Is there a gap in a four-state chain with the moves 02 ↔ 20, 10 ↔ 13 and 22 ↔ 30 ↔ 31?

Each site of an infinite chain has the states |0⟩, |1⟩, |2⟩, |3⟩, and H = Σhᵢ, where hᵢ acts on 2 consecutive sites as P₁ + P₂ + P₃, with orthogonal projectors on
P₁: |02⟩ − |20⟩
P₂: 2|10⟩ − 3|13⟩
P₃: |22⟩ − 2|30⟩ + 2|31⟩
Bound Δ, the infimum of the positive spectrum over all finite defects and domain walls between zero-energy states.

All bounds are rounded outwards (lower ones down, upper ones up).

Up to period 3, the repeating patterns on which no term acts are 0, 1, 3, 12, 23, 112 and 233.

On 3 sites, h₁+h₂ splits the strings on which it acts into connected classes:
002 020 200: [[1,−1,0], [−1,2,−1], [0,−1,1]]/2, eigenvalues 0, 1/2, 3/2
010 013 (and 5 more with this spectrum): [[4,−6], [−6,9]]/13, eigenvalues 0, 1
the 10 strings connected to 022: characteristic polynomial x⁴(4212x⁶ − 25272x⁵ + 59787x⁴ − 70668x³ + 43479x² − 13014x + 1472), eigenvalues 0 (×4), 0.298, 0.447, 0.921, 1.08, …
100 101 122 130 131: [[36,0,0,−54,0], [0,36,0,0,−54], [0,0,13,−26,26], [−54,0,−26,133,−52], [0,−54,26,−52,133]]/117, characteristic polynomial x²(x − 1)(13x² − 26x + 5), eigenvalues 0 (×2), (13 − 2√26)/13, 1, (13 + 2√26)/13
102 120 132: [[21,−13,−12], [−13,13,0], [−12,0,18]]/26, characteristic polynomial x(13x² − 26x + 11), eigenvalues 0, (13 − √26)/13, (13 + √26)/13
221 301 311 (and 1 more with this spectrum): [[1,−2,2], [−2,4,−4], [2,−4,4]]/9, eigenvalues 0 (×2), 1
222 230 231 302 312 320: [[4,−4,4,−4,4,0], [−4,8,−8,0,0,0], [4,−8,8,0,0,0], [−4,0,0,17,−8,−9], [4,0,0,−8,8,0], [0,0,0,−9,0,9]]/18, characteristic polynomial x³(x − 1)(81x² − 162x + 62), eigenvalues 0 (×3), (9 − √19)/9, 1, (9 + √19)/9

Lower bounds. Let εₘ be the least nonzero level of m consecutive terms with open ends. Terms more than 1 apart commute, so their products are ≥ 0, and ‖h‖ ≤ 1. Squaring the block and adding its translates, as Knabe did, then gives Δ ≥ (mεₘ − 1)/(m − 1), which no length below makes positive. A semidefinite program also looks for a γ for which H² − γH splits into positive m-term pieces and positive distant products, so Δ ≥ γ.
m | largest matrix | εₘ ≥ | in the class of | unknowns in the program | γ | seconds
2 | 10 | 0.2155 | 100 | 3 | fails (≈ −0.48) | 0.02
3 | 48 | 0.0950 | 0022 | 47 | fails (≈ −0.11) | 0.06
4 | 198 | 0.0650 | 10000 | – | not run | 0.07

Upper bounds. H maps a finite defect in such patterns only to other shapes and positions of it, and any positive level among these is at least Δ (z is the Bloch phase per step, tried at ±1). A search of hundreds of defects for low levels gave these examples:
- …111 333… and …111 0 333… form a closed class, which stays in place. On it 13H = [[9,−6], [−6,4]]. Here there is 1 zero mode, and the next level is 1.
- …111 02 111…, …111 32 111… and …111 20 111… form a closed class, which stays in place. On it 26H = [[21,−12,−13], [−12,18,0], [−13,0,13]]. Here there is 1 zero mode, and the next level is (13 − √26)/13 ≤ 0.6078.
- …000 2 000… only hops, in steps of 1. On it 2H = 2 − z − z⁻¹. Its rank is 0 at z = 1 but 1 at z = −1. So a band rises continuously from zero, as about 0.50 times the squared change in wave number.

Hence Δ = 0, and no block of any length could give a positive bound.